A Delsarte–Yudin test of 4 mutually unbiased bases in dimension 11 as a ground state of 1/r⁴ on ℂP¹⁰

N = 44 pure states of a system with 11 levels act as classical particles. Unit vectors x and y have the distance r = √(1 − |⟨x,y⟩|²). The energy E sums 1/r⁴ over all 946 pairs, and E₀ is its minimum. The candidate is 4 of the 12 mutually unbiased bases that are known to exist here.

Bounds are rounded outwards (lower ones down, upper ones up). Unlike other decimals, differences from a bound (also as percentages) use its printed value.

A vector is orthogonal to the 10 others of its basis, and has squared overlap 1/11 with the 33 in other bases.

With t = |⟨x,y⟩|², a pair has f(t) = 1/(1 − t)². The zonal polynomials of ℂP¹⁰ are P₁ = (11t − 1)/10, P₂ = (78t² − 24t + 1)/55, P₃ = (455t³ − 273t² + 39t − 1)/220, … Decimals are calculated from unrounded values, and then rounded.
t | partners n | f | P₁ | P₂ | P₃
0 | 10 | 1 | −1/10 | 1/55 | −1/220
1/11 | 33 | 121/100 | 0 | −13/1331 | 42/14641
So E/N = ½ Σ n f = 4993/200. The candidate's structure factors S_k = 1 + Σ n P_k are S₁ = 0, S₂ = 104/121, S₃ = 2793/2662, so it's a 1-design. Any configuration's S_k are sums of squares, and for h = Σ c_k P_k,
2E/N = 44c₀ − h(1) + Σ n (f − h) + Σ_(k≥1) c_k S_k.
A bound needs h ≤ f and c₁, c₂, … ≥ 0.

Interpolating f at its own 0, 1/11, 1/11 gives Newton coefficients 1, 231/100, 484/125, and h = 371/300 + (1861/650) P₁ + (2662/975) P₂. It proves E₀/N ≥ 23.791, and misses the candidate by (c₂S₂)/2 ≈ 1.17.

With S₁ = 0 the 43 partners have the mean t = 3/43, so Jensen's inequality suggests a tangent there. At t = 3/43, f = 1849/1600 and f′ = 79507/32000, so the tangent is h = 42527/35200 + (79507/35200) P₁. The slack f − h = (1849/32000)(t − 3/43)²(63 − 43t)/(1 − t)² is nonnegative on [0, 1). Hence E₀/N ≥ (44c₀ − h(1))/2 = (44 × 42527/35200 − 5547/1600)/2, and
24.845 ≤ E₀/N ≤ 24.965.

These bounds differ by 0.120, which is 6.3% of the 1.91 saved over random positions. Of the slack, 74.4% comes from t = 0 and 25.6% from t = 1/11. The candidate is not a ground state: numerical descent reaches a verified E/N ≤ 24.850, which is below the candidate's E/N by 0.115, or 96% of the gap. So 24.845 ≤ E₀/N ≤ 24.850.